Symmetry sectors of the spin-1/2 XXZ model on a graph of six sites and seven bonds

The bonds ⟨ij⟩ are 1–2, 1–3, 2–3, 3–4, 4–5, 4–6, 5–6. H = Σ J [SᵢˣSⱼˣ + SᵢʸSⱼʸ + Δ SᵢᶻSⱼᶻ], in the sector whose total Sᶻ is N below its maximum. Enclose the lowest eigenvalue E₀, and find its symmetry, for
  (a) N = 3; J = 8 on 1–2, 3–4, 5–6 and 4 elsewhere; Δ = 1
  (b) N = 3; J = 4; Δ = 1/2

Bounds are rounded outwards (lower ones down, upper ones up), and the distance from E₀ to the levels of any other sector is rounded down.

(a) Split the 20 states by their signs under the site swap (1 5)(2 6)(3 4), the site swap (1 6)(2 5)(3 4) and ↑ ↔ ↓. In a sector, the amplitudes of a few configurations fix the rest, and each row below gives Hψ at one of them.

Sector (+ + +), on ↓↓↓↑↑↑, ↓↓↑↓↑↑, ↓↓↑↑↓↑, ↓↑↓↑↓↑, ↓↑↓↑↑↓: [[6, 4, 0, 0, 0], [4, −2, 8, 0, 0], [0, 2, 4, 2, 2], [0, 0, 4, −2, 8], [0, 0, 4, 8, −2]]. Each diagonal entry, less the sizes of the rest of its row, gives the start of a Gershgorin disc: 2, −14, −2, −14, −14. So no level is below −14.

Sector (+ + −), on ↓↓↑↑↓↑: one level, 4.

Sector (+ − +), on ↓↓↑↑↓↑, ↓↑↓↑↑↓: [[−4, −2], [−4, −10]]. Gershgorin's discs start at −6, −14. So no level is below −14.

Sector (+ − −), on ↓↓↑↑↓↑, ↓↑↓↑↓↑: [[−4, 2], [4, −2]]. Gershgorin's discs start at −6, −6. So no level is below −6.

Sector (− + +), on ↓↓↑↑↓↑, ↓↑↓↑↓↑: [[−4, 2], [4, −10]]. Gershgorin's discs start at −6, −14. So no level is below −14.

Sector (− + −), on ↓↓↑↑↓↑, ↓↑↓↑↑↓: [[−4, −2], [−4, −2]]. Gershgorin's discs start at −6, −6. So no level is below −6.

Sector (− − +), on ↓↓↑↑↓↑: one level, 4.

Sector (− − −), on ↓↓↓↑↑↑, ↓↓↑↓↑↑, ↓↓↑↑↓↑, ↓↑↓↑↓↑, ↓↑↓↑↑↓: [[6, 4, 0, 0, 0], [4, −2, 8, 0, 0], [0, 2, 4, 2, 2], [0, 0, 4, −10, 8], [0, 0, 4, 8, −10]]. Its characteristic polynomial is x⁵ + 12x⁴ − 168x³ − 864x² + 4752x + 15552 = (x − 6)(x + 6)(x + 18)(x² − 6x − 24). The factor x² − 6x − 24 first vanishes at 3 − √33 ≈ −2.74. The lowest root is −18.

So E₀ = −18, in sector (− − −). Every level of the other sectors is at least 4.00 higher. A bound from the fully symmetric sector alone would have been false.

(b) Split the 20 states by their signs under the site swap (1 5)(2 6)(3 4), the site swap (1 6)(2 5)(3 4) and ↑ ↔ ↓.

Sector (+ + +), on ↓↓↓↑↑↑, ↓↓↑↓↑↑, ↓↓↑↑↓↑, ↓↑↓↑↓↑, ↓↑↓↑↑↓: [[5/2, 2, 0, 0, 0], [2, −3/2, 8, 0, 0], [0, 2, 3/2, 2, 2], [0, 0, 4, 1/2, 4], [0, 0, 4, 4, 1/2]]. Its polynomial is x⁵ − (7/2)x⁴ − (103/2)x³ + (293/4)x² + (7661/16)x − 12131/32 = (x + 7/2)(x⁴ − 7x³ − 27x² + (671/4)x − 1733/16). At x = −5.2 − u, x⁴ − 7x³ − 27x² + (671/4)x − 1733/16 is u⁴ + 27.8u³ + 244.44u² + 681.722u + 4.7251, which has no zero for u ≥ 0, and at x = −5.1 it has the other sign, −61.0304. The factor x + 7/2 vanishes at −7/2 = −3.5. So the lowest root lies between −5.2 and −5.1.

Sector (+ + −), on ↓↓↑↑↓↑: one level, 3/2.

Sector (+ − +), on ↓↓↑↑↓↑, ↓↑↓↑↑↓: [[−5/2, −2], [−4, −7/2]]. Its polynomial is x² + 6x + 3/4. The lowest root is −3 − √33/2 ≈ −5.8723.

Sector (+ − −), on ↓↓↑↑↓↑, ↓↑↓↑↓↑: [[−5/2, 2], [4, 1/2]]. Gershgorin's discs start at −9/2, −7/2. So no level is below −9/2.

Sector (− + +), on ↓↓↑↑↓↑, ↓↑↓↑↓↑: [[−5/2, 2], [4, −7/2]]. Its polynomial is that of (+ − +).

Sector (− + −), on ↓↓↑↑↓↑, ↓↑↓↑↑↓: [[−5/2, −2], [−4, 1/2]]. Gershgorin's discs start at −9/2, −7/2. So no level is below −9/2.

Sector (− − +), on ↓↓↑↑↓↑: one level, 3/2.

Sector (− − −), on ↓↓↓↑↑↑, ↓↓↑↓↑↑, ↓↓↑↑↓↑, ↓↑↓↑↓↑, ↓↑↓↑↑↓: [[5/2, 2, 0, 0, 0], [2, −3/2, 8, 0, 0], [0, 2, 3/2, 2, 2], [0, 0, 4, −7/2, 4], [0, 0, 4, 4, −7/2]]. Its polynomial is x⁵ + (9/2)x⁴ − (119/2)x³ − (795/4)x² + (11021/16)x + 23565/32 = (x + 15/2)(x⁴ − 3x³ − 37x² + (315/4)x + 1571/16). At x = −6 − u, x⁴ − 3x³ − 37x² + (315/4)x + 1571/16 is u⁴ + 27u³ + 233u² + 665.25u + 237.6875. The lowest root is −15/2 = −7.5.

So E₀ = −15/2 = −7.5, in sector (− − −). Every level of the other sectors is at least 1.62 higher. A bound from the fully symmetric sector alone would have been false.